Four protons and five neutrons in the 0f7/2 shell with a Gaussian force: bounds on the lowest I = 23/2, T = 1/2 level

Four protons and five neutrons occupy one j = 7/2 orbit, a finite basis of 16 states, as in the simplest model of ⁴⁹Cr on a ⁴⁰Ca core. In MeV,
H = −2 n₀ − 1.46 n₁ − 1.5 n₂ − 1.59 n₃ − 0.9 n₄ − 1.82 n₅ − 0.44 n₆ − 3.05 n₇,
where n_J counts the pairs of angular momentum J = 0, …, 7 (isospin 1 for even J, 0 for odd). The pair energies come, scaled and rounded, from an attraction ∝ exp(−r²/μ²) that acts only in even partial waves, with μ = 2 in units of the oscillator length. Bound E, the lowest of the six levels with total spin I = 23/2 and isospin T = 1/2.

Bounds are rounded outwards (lower ones down, upper ones up), and the certificate's collected terms down. Gaps and percentages come from the printed numbers.

⟨H⟩ depends only on the mean n_J ≥ 0, so minimizing it under any conditions that every state obeys bounds E from below. There are 9·8/2 = 36 pairs, so E ≥ 36·(−3.05) = −109.8. Written as a sum over pairs, T² fixes Y = n₀ + n₂ + n₄ + n₆ at T(T + 1)/2 + 3·9·7/8 = 24. Likewise I² fixes X = 2 n₁ + 6 n₂ + 12 n₃ + 20 n₄ + 30 n₅ + 42 n₆ + 56 n₇ at I(I + 1) + 9·7·j(j + 1) = 575/4 + 3969/4 = 1136. These sum rules give −67.37, at n₀ = 272/21, n₆ = 232/21 and n₇ = 12.

The square of the rank-k multipole operator (k = 2, …, 7) can't be negative. Recoupled into pairs, it is G_k = 9 + 2 Σ R_k(J) n_J ≥ 0, with R_k(J) = −8(−1)^J{7/2 7/2 J; 7/2 7/2 k} (a 6j symbol). The isovector one (k ≥ 1) is G′_k = 27 + 2 (Σ_(J even) − 3 Σ_(J odd)) R_k(J) n_J ≥ 0. The seven holes form pairs too. In a channel of w = 2J + 1 (singlet) or 3(2J + 1) (triplet) states, reordering the operators counts h_J = n_J + w(1 − 2·9/16) ≥ 0 of them, so n₀ ≥ 3/8, n₁ ≥ 3/8, n₂ ≥ 15/8, n₃ ≥ 7/8, n₄ ≥ 27/8, n₅ ≥ 11/8, n₆ ≥ 39/8 and n₇ ≥ 15/8. The SO(5) quasi-spin Casimir gives n₀ = [(9 − v)(13 − v)/4 + t(t + 1) − 3/4]/8 at seniority v and reduced isospin t. State counting allows (v, t) = (5, 3/2), (5, 1/2) and (7, 1/2), with n₀ = 11/8, 1 and 3/8, so n₀ ≤ 11/8.

Of these 22 inequalities the minimum violates twelve. Each step imposes the violated one that raises the bound most. Only the closest runners-up are named, and bounds come from the unrounded minima.
1. G′₁ = 27 − (126 n₀ − 354 n₁ + 102 n₂ − 234 n₃ + 46 n₄ − 18 n₅ − 42 n₆ + 294 n₇)/63 is −47.5 there. Imposing G′₁ ≥ 0 gives E ≥ −54.91, at n₀ ≈ 8.50, n₁ ≈ 3.47, n₆ ≈ 15.50 and n₇ ≈ 8.53. In its place, G₇ (which was −17) would give −60.94, G′₃ (which was −26) would give −63.59 and n₀ ≤ 11/8 would give −63.63.
2. G₃ = 9 − (462 n₀ + 286 n₁ + 22 n₂ − 186 n₃ − 202 n₄ + 6 n₅ + 238 n₆ − 98 n₇)/231 is −24.6 there. Imposing G₃ ≥ 0 gives E ≥ −51.65, at n₀ ≈ 4.75, n₃ ≈ 4.25, n₄ ≈ 7.15, n₆ ≈ 12.10 and n₇ ≈ 7.75. In its place, n₀ ≤ 11/8 would give −52.60, n₄ ≥ 27/8 would give −53.70 and G₅ (which was −12) would give −53.73.
3. Imposing n₅ ≥ 11/8 gives E ≥ −51.01, at n₀ ≈ 4.55, n₃ ≈ 3.44, n₄ ≈ 7.54, n₅ = 11/8, n₆ ≈ 11.92 and n₇ ≈ 7.18. In its place, G′₃ (which was −8.8) would give −51.53.
4. Imposing n₀ ≤ 11/8 gives E ≥ −50.91, at n₀ = 11/8, n₂ ≈ 6.70, n₃ ≈ 3.44, n₄ ≈ 2.63, n₅ = 11/8, n₆ ≈ 13.29 and n₇ ≈ 7.18. In its place, G′₃ (which was −5.1) would give −50.94.
5. G′₃ = 27 − (462 n₀ − 858 n₁ + 22 n₂ + 558 n₃ − 202 n₄ − 18 n₅ + 238 n₆ + 294 n₇)/231 is −5.1 there. Imposing G′₃ ≥ 0 gives E ≥ −50.85, at n₀ = 11/8, n₁ ≈ 0.602, n₂ ≈ 6.11, n₃ ≈ 2.70, n₄ ≈ 3.59, n₅ = 11/8, n₆ ≈ 12.92 and n₇ ≈ 7.32. In its place, G₄ (which was −1.8) would give −50.85.
Now all 22 hold. For a certificate, subtract the conditions with rounded multipliers, collect terms, and give all 36 pairs the lowest coefficient:
H ≥ H − 0.2578 G′₁ − 0.1293 G₃ − 0.4313 h₅ − 0.03313 (11/8 − n₀) − 0.01152 G′₃ − 1.655 (Y − 24) − 0.01674 (X − 1136)
≥ 50.8487 − 2.8247 n₀ − 2.8248 n₁ − 2.8247 n₂ − 2.8248 n₃ − 2.8248 n₄ − 2.8247 n₅ − 2.8249 n₆ − 2.8246 n₇
≥ 50.8487 − 36·2.8249 ≥ −50.85.
Leaving out one group at a time, the linear program falls to −56.06 without the G′_k, to −51.12 without the hole pairs, to −51.08 without the odd-rank G_k and to −50.89 without seniority, and can spare the even-rank G_k.

Trial states in this sector bound E from above. One of greatest G₂, with n_J ≈ 0.99, 0.97, 4.36, 1.68, 6.53, 2.89, 12.12, 6.45, gives E ≤ −48.75. The best I = 23/2, T = 1/2 vector in 19 determinants (9 ms), with n_J ≈ 1.02, 0.94, 4.31, 1.71, 6.57, 2.90, 12.10, 6.45, gives E ≤ −48.78. The best vector's excess of 2.07 MeV over −50.85 comes from the certificate's terms (multiplier times value in the unrounded state), led by 0.2578·3.62 for G′₁ (45%), 0.4313·1.53 for h₅ (32%), 0.1293·2.69 for G₃ (17%) and 0.01152·9.20 for G′₃ (5%).

For O of the form a†a†a† (T1) or a†a†a (T2), the three-body terms of O†O + OO† ≥ 0 cancel, which leaves 37 matrix conditions on the n_J, of size ≤ 8. Step 5 violates 18, above all T2 at rank 1/2 and isospin 1/2. That one implies −57 n₀ + 6 n₁ − 12 n₂ + 15 n₃ + 120 n₄ + 43 n₅ − 78 n₆ + 32 n₇ ≥ 0, where step 5 has −391, and this cut alone gives −50.46. With all 37, a minimum (uncertified) has n_J ≈ 1.38, 0.83, 4.20, 1.79, 6.25, 2.85, 12.17, 6.54.
conditions | E ≥ | gap | time
sum rules | −67.37 | 1094% | <1 ms
linear program | −50.85 | 122% | 2 ms
+ T1 | −50.30 | 89% | 20 ms
+ T2 | −49.21 | 25% | 40 ms
Gaps to the upper bound are shares of the 1.70 MeV of binding below −47.08, the mean energy of all T = 1/2 states. So −49.21 ≤ E ≤ −48.78 MeV, with the lower bound from the T2 row, whose own certificate isn't printed.

Nearby spins have these numbers of levels, two lower bounds and upper bound.
I | levels | linear program | + T1, T2 | E ≤
15/2 | 17 | −52.21 | −50.77 | −50.06
17/2 | 14 | −51.92 | −50.41 | −49.48
19/2 | 12 | −51.60 | −50.07 | −49.51
21/2 | 8 | −51.22 | −49.62 | −48.60
23/2 | 6 | −50.85 | −49.21 | −48.78
25/2 | 4 | −50.39 | −48.70 | −47.54
27/2 | 2 | −49.95 | −48.22 | −47.90
29/2 | 1 | −49.15 | −47.53 | −45.87
A further trial vector, of unrestricted spin, puts the lowest T = 1/2 level at or below −51.01. Run on all 16 possible spins, listed or not, the linear program leaves I ≤ 21/2 for it, the least bound among the rest being −50.85 at I = 23/2. Adding T1 and T2 leaves I ≤ 11/2, the least bound among the rest being −50.99 at I = 13/2.